A stack of two layers of electrons

Fermions with the Coulomb interaction fill parallel planes, each with density 1/(πr_s²) and a neutralizing background in that plane, with no tunnelling. In Hartree units, we bound the ground-state energy per particle, ε, for d = 6, 30 and 50.

Layer | Height z | Charge | r_s | Flavours | Mass
1 | 0 | −1 | 15 | 2 | 1
2 | d | −1 | 15 | 6 | 1

Bounds on ε are rounded outwards (lower ones down, upper ones up). Gaps and the trial's gain come from the printed numbers.

A layer with ν flavours has kinetic energy at least t = 1/(ν m r_s²), and its Fermi sea has the exchange energy −8/(3π√ν r_s). From above, each layer is independently a sea, a polarized sea or a crystal (a polarized determinant of Gaussians on a triangular lattice). Let x be its share of the particles.

Layer | Share x | t | Exchange | Best state | Kinetic | Potential
1 | 1/2 | 0.00222 | −0.0400 | crystal | 0.00890 | −0.06627
2 | 1/2 | 0.000741 | −0.0231 | crystal | 0.00890 | −0.06627
So Σxt = 0.00148 and ε ≤ −0.0573.

From below (Onsager, Lieb–Narnhofer), smear each charge of layer i, and its background, over a ball of radius Rᵢ, and let zᵢⱼ be the layers' distances. By Newton's theorem that can only lower repulsion. The smeared energy is positive, once the self-energies 3x/(5R) are added. A sheet's potential is −2πn|z|, so unsmearing the backgrounds costs xᵢ⟨|zᵢⱼ + h − h′| − zᵢⱼ⟩/r_s,j² for each ordered pair of layers, h and h′ being heights in their balls. Within a layer that's 18xR/(35r_s²). For hollow shells 3/5 and 18/35 become 1/2 and 2/3.

d = 6 | 1 | 2
R | 12.2 | 12.2
R/r_s | 0.81 | 0.81
self-energy | 0.02459 | 0.02459
own background | 0.01394 | 0.01394
The overlap 1–2 (12.2 + 12.2 > 6) costs 0.00875. So ε ≥ 0.00148 − 0.04918 − 0.02788 − 0.00875, which certifies −0.0844.

d = 30 | 1 | 2
R | 16.2 | 16.2
R/r_s | 1.1 | 1.1
self-energy | 0.01852 | 0.01852
own background | 0.01851 | 0.01851
The overlap 1–2 costs less than 0.00001. So ε ≥ 0.00148 − 0.03704 − 0.03702 − 0.00001, which certifies −0.0726.

d = 50 | 1 | 2
R | 16.2 | 16.2
R/r_s | 1.1 | 1.1
self-energy | 0.01852 | 0.01852
own background | 0.01851 | 0.01851
No two layers' balls overlap. So ε ≥ 0.00148 − 0.03704 − 0.03702, which certifies −0.0726.

ε ≥ | d = 6 | d = 30 | d = 50
equal shells | −0.0883 (R = 9.8) | −0.0755 (R = 13) | −0.0755 (R = 13)
unequal shells | −0.0883 | −0.0755 | −0.0755
unequal balls | −0.0844 | −0.0726 | −0.0726
best gap/0.0588, the trial's gain over Σxt | 46% | 26% | 26%